Proving Temple's hypothesis for ¹A′, ³A′ and ³A″ in BeH₂⁴⁺ (isosceles triangle with apex angle 90°, R = 0.8 bohr)

Two electrons move in the continuum around fixed nuclei: Be and H(2) are each a distance R from H(1), at an angle of 90°, where R = 0.8. In atomic units Ĥ = h₁ + h₂ + 1/r₁₂, with h = −∇²/2 − 4/r_Be − 1/r_H(1) − 1/r_H(2). Energies omit the nuclear repulsion, 1/0.8 + 4/0.8 + 4/1.131 ≈ 9.79. The point group is Cs, with Be at (0.30, 0, 0), H(1) at (−0.42, −0.36, 0) and H(2) at (−0.78, 0.36, 0). In each of the sectors ¹A′ (totally symmetric), ³A′ and ³A″ (transforming like z), the levels are E₀ ≤ E₁ ≤ …, with each multiplet counted once. How much repulsion must a bound on E₁ keep for Temple's inequality to bound E₀?

Bounds are rounded outwards (lower ones and ρ down, upper ones up). Gaps and widths come from the printed numbers, and the gaps are rounded up.

For a normalized ψ of K symmetrized correlated Gaussians, λ = ⟨Ĥ⟩ is an upper bound and r = (Ĥ − λ)ψ is the residual. If λ < ρ ≤ E₁, then (Ĥ − E₀)(Ĥ − ρ) ≥ 0, which gives Temple's E₀ ≥ λ − ‖r‖²/(ρ − λ). Even with half its kinetic energy, h is certified to stay above −18.8. So with T the electrons' kinetic energy and any s > 0, Ĥ + c ≥ (T + s)/2 for c = 37.6 + s/2. Dividing the product by Ĥ + c discounts the residual's short wavelengths, and gives the weighted bound E₀ ≥ λ − μ(ρ + c)/(ρ − λ) for a certified μ ≥ 2⟨r|(T + s)⁻¹|r⟩. Both norms are rounded up far enough to cover the rounding of λ.

The states of h below −1.45 are counted by the eigenvalues above 1 of its Birman–Schwinger kernel. Expanding that in 1518 Sturmians, with a bound on the rest, shows that eigenvalue number 15 is at most 0.919, so there are only 14: 10×a′ + 4×a″. Gaussian orbitals |i⟩ approximate those, and 11×a′ + 4×a″ more, marked °, allow for correlation. Bounds on their residuals prove h ≥ Σ eᵢ|i⟩⟨i| − 1.45(1 − P), where P projects on all 29. These are the main ones used below, with their radius about the centre of charge, their mean inverse distance from each kind of centre (which shows where they sit) and their e:

orbital | √⟨r²⟩ | ⟨1/r_Be⟩ | ⟨1/r_H(1)⟩ | ⟨1/r_H(2)⟩ | e
1a′ | 0.506 | 3.97 | 1.31 | 0.91 | −10.172
2a′ | 0.950 | 1.30 | 1.71 | 1.52 | −4.762
3a′ | 1.11 | 1.14 | 1.11 | 0.97 | −3.784
1a″ | 1.14 | 1.15 | 0.95 | 0.80 | −3.608
4a′ | 1.5 | 1.11 | 0.70 | 0.58 | −3.194
5a′ | 1.8 | 0.77 | 0.77 | 0.93 | −2.213
2a″ | 1.9 | 0.66 | 0.65 | 0.67 | −2.002
3a″ | 2.0 | 0.60 | 0.60 | 0.55 | −1.879
9a′ | 2.5 | 0.56 | 0.54 | 0.49 | −1.777
4a″ | 2.6 | 0.56 | 0.50 | 0.45 | −1.729
11a′° | 1.9 | 0.85 | 1.02 | 0.91 | −0.985
12a′° | 2.1 | 0.84 | 0.78 | 0.71 | −0.851
14a′° | 1.8 | 0.85 | 1.39 | 1.54 | −0.542
6a″° | 1.6 | 1.06 | 1.11 | 0.99 | −0.483
19a′° | 0.84 | 2.73 | 1.47 | 1.37 | 3.562

Without repulsion a configuration has its bare energy, the sum of its e. A state with an electron outside P is only known to lie above −10.172 − 1.45 = −11.622, a ceiling on every bound from these orbitals. Bazley's projection restores part of the repulsion: by Cauchy–Schwarz, 1/r₁₂ is at least the operator that is (Q r₁₂ Q)⁻¹ on a set Q of configurations and 0 elsewhere, so that replacement lowers every level. A bound is set either by an eigenvalue of the matrix inside Q or by something left outside. Q starts from the lowest two configurations. Each later step adds the lowest one outside if that holds the bound down, and otherwise the one that gains most at that step. The first few give a certificate: with their bare energies D on a diagonal and a rounded matrix M ≥ Q r₁₂ Q, completing squares in D + M⁻¹ − x leaves as many negative ones as there are eigenvalues below x. That is done with the exact M⁻¹ and shown rounded, without terms under 0.0005, and rounding M and x can leave it a little below the table's row for the same configurations. The conclusions use each table's last row, and not these short certificates. Each table also shows how far below λ the two bounds on E₀ fall with that ρ, rounded up.

¹A′ has 21·22/2 (a′⊗a′) + 8·9/2 (a″⊗a″) = 267 configurations. With K = 256 (31 s), λ = −18.0137114, ‖r‖² = 0.991, s = 10, c = 42.6 and μ = 2.33×10⁻⁶.

added to Q | its bare energy | ρ set by | ρ | ρ − λ | Temple gap | weighted gap
nothing |  | 1a′ 2a′ | −14.934 | 3.0797114 | 0.322 | 0.0000210
(1a′)² | −10.172 − 10.172 = −20.344 | 1a′ 2a′ | −14.934 | 3.0797114 | 0.322 | 0.0000210
1a′ 2a′ | −10.172 − 4.762 = −14.934 | 1a′ 3a′ | −13.956 | 4.0577114 | 0.245 | 0.0000165
1a′ 3a′ | −10.172 − 3.784 = −13.956 | Q's matrix | −13.941 | 4.0727114 | 0.244 | 0.0000164
1a′ 5a′ | −10.172 − 2.213 = −12.385 | Q's matrix | −13.918 | 4.0957114 | 0.242 | 0.0000164
1a′ 11a′° | −10.172 − 0.985 = −11.157 | Q's matrix | −13.897 | 4.1167114 | 0.241 | 0.0000163
1a′ 19a′° | −10.172 + 3.562 = −6.610 | Q's matrix | −13.875 | 4.1387114 | 0.240 | 0.0000162
all 267 |  | Q's matrix | −13.757 | 4.2567114 | 0.233 | 0.0000158

Dropping the repulsion already gives ρ > λ. For the first three, with x = −13.942:

rows of M | rows of M⁻¹, to four decimals | diagonal of D + M⁻¹ − x
0.551  −0.117  0.003 | 1.8592  0.2088  0.0024 | −4.5428
−0.117  1.042  −0.039 | 0.2088  0.9844  0.0349 | −0.0076
0.003  −0.039  1.082 | 0.0024  0.0349  0.9255 | 0.9115

The quadratic form is about −4.543(v₁ − 0.046v₂ − 0.001v₃)² + 0.911(v₃ + 0.038v₂)² + 0.0007v₂². Outside Q nothing is below 1a′ 4a′ at −13.366, so E₁ ≥ −13.942, against the table's −13.941.

³A′ has 21·20/2 (a′⊗a′) + 8·7/2 (a″⊗a″) = 238 configurations. With K = 256 (31 s), λ = −13.945767, ‖r‖² = 1.09, s = 10, c = 42.6 and μ = 1.76×10⁻⁵.

added to Q | its bare energy | ρ set by | ρ | ρ − λ | Temple gap | weighted gap
nothing |  | 1a′ 3a′ | −13.956 | −0.010233 | no bound | no bound
1a′ 2a′ | −10.172 − 4.762 = −14.934 | 1a′ 3a′ | −13.956 | −0.010233 | no bound | no bound
1a′ 3a′ | −10.172 − 3.784 = −13.956 | 1a′ 4a′ | −13.366 | 0.579767 | 1.89 | 0.000888
1a′ 4a′ | −10.172 − 3.194 = −13.366 | Q's matrix | −13.097 | 0.848767 | 1.29 | 0.000612
1a′ 9a′ | −10.172 − 1.777 = −11.949 | Q's matrix | −13.077 | 0.868767 | 1.26 | 0.000599
1a′ 12a′° | −10.172 − 0.851 = −11.023 | Q's matrix | −13.067 | 0.878767 | 1.25 | 0.000592
1a′ 14a′° | −10.172 − 0.542 = −10.714 | Q's matrix | −13.058 | 0.887767 | 1.23 | 0.000586
all 238 |  | Q's matrix | −12.995 | 0.950767 | 1.15 | 0.000549

In this order it takes two configurations to lift ρ above λ. For the first three, with x = −13.099:

rows of M | rows of M⁻¹, to four decimals | diagonal of D + M⁻¹ − x
1.139  −0.030  −0.076 | 0.8818  0.0222  0.0491 | −0.9532
−0.030  1.167  0.011 | 0.0222  0.8575  −0.0057 | 0.0005
−0.076  0.011  1.360 | 0.0491  −0.0057  0.7381 | 0.4711

The quadratic form is about −0.953(v₁ − 0.023v₂ − 0.052v₃)² + 0.474(v₃ − 0.010v₂)² + 0.0010v₂². Outside Q nothing is below 1a′ 5a′ at −12.385, so E₁ ≥ −13.099, against the table's −13.097.

³A″ has 21·8 (a′⊗a″) = 168 configurations. With K = 256 (49 s), λ = −12.815854, ‖r‖² = 0.957, s = 10, c = 42.6 and μ = 1.90×10⁻⁵.

added to Q | its bare energy | ρ set by | ρ | ρ − λ | Temple gap | weighted gap
nothing |  | 1a′ 2a″ | −12.174 | 0.641854 | 1.50 | 0.000901
1a′ 1a″ | −10.172 − 3.608 = −13.780 | 1a′ 2a″ | −12.174 | 0.641854 | 1.50 | 0.000901
1a′ 2a″ | −10.172 − 2.002 = −12.174 | 1a′ 3a″ | −12.051 | 0.764854 | 1.26 | 0.000759
1a′ 3a″ | −10.172 − 1.879 = −12.051 | 1a′ 4a″ | −11.901 | 0.914854 | 1.05 | 0.000638
1a′ 4a″ | −10.172 − 1.729 = −11.901 | Q's matrix | −11.633 | 1.182854 | 0.810 | 0.000498
1a′ 6a″° | −10.172 − 0.483 = −10.655 | ceiling | −11.622 | 1.193854 | 0.802 | 0.000494

Dropping the repulsion already gives ρ > λ. For the first three, with x = −11.633:

rows of M | rows of M⁻¹, to four decimals | diagonal of D + M⁻¹ − x
1.173  −0.140  0.003 | 0.8602  0.0643  −0.0010 | −1.2868
−0.140  1.873  −0.009 | 0.0643  0.5387  0.0024 | −0.0023
0.003  −0.009  1.946 | −0.0010  0.0024  0.5139 | 0.0959

The quadratic form is about −1.287(v₁ − 0.050v₂ + 0.001v₃)² + 0.0959(v₃ + 0.024v₂)² + 0.0009v₂². Outside Q nothing is below 1a′ 4a″ at −11.901, so E₁ ≥ −11.901.

Below, E₀ is enclosed by λ and the smallest gap. Separate Ritz calculations bound E₁ from above. The width of E₀'s enclosure is given relative to the ionization energy (the ion's ground energy, from a separate trial function, less this level's upper bound: −10.171 + 18.013 = 7.842 for ¹A′, −10.171 + 13.945 = 3.774 for ³A′, −10.171 + 12.815 = 2.644 for ³A″).

sector | leading configurations of E₀ → E₁ (uncertified) | E₀ | width | E₁ | E₁ − E₀
¹A′ | (1a′)² (98%) → 1a′ 2a′ (96%) | [−18.0137272, −18.0137114] | 0.00020% | [−13.757, −13.708] | [4.256, 4.306]
³A′ | 1a′ 2a′ (98%) → 1a′ 3a′ (97%) | [−13.946316, −13.945767] | 0.015% | [−12.995, −12.984] | [0.950, 0.963]
³A″ | 1a′ 1a″ (97%) → not identified | [−12.816348, −12.815854] | 0.019% | [−11.622, −11.546] | [1.193, 1.271]

The second Ritz value of ψ's Gaussians, −13.693 in ¹A′, −12.893 in ³A′ and −11.543 in ³A″, is above E₁ and would be a false ρ. The lowest triplet is ³A′, as the same methods give ³A″ ≥ −12.816348.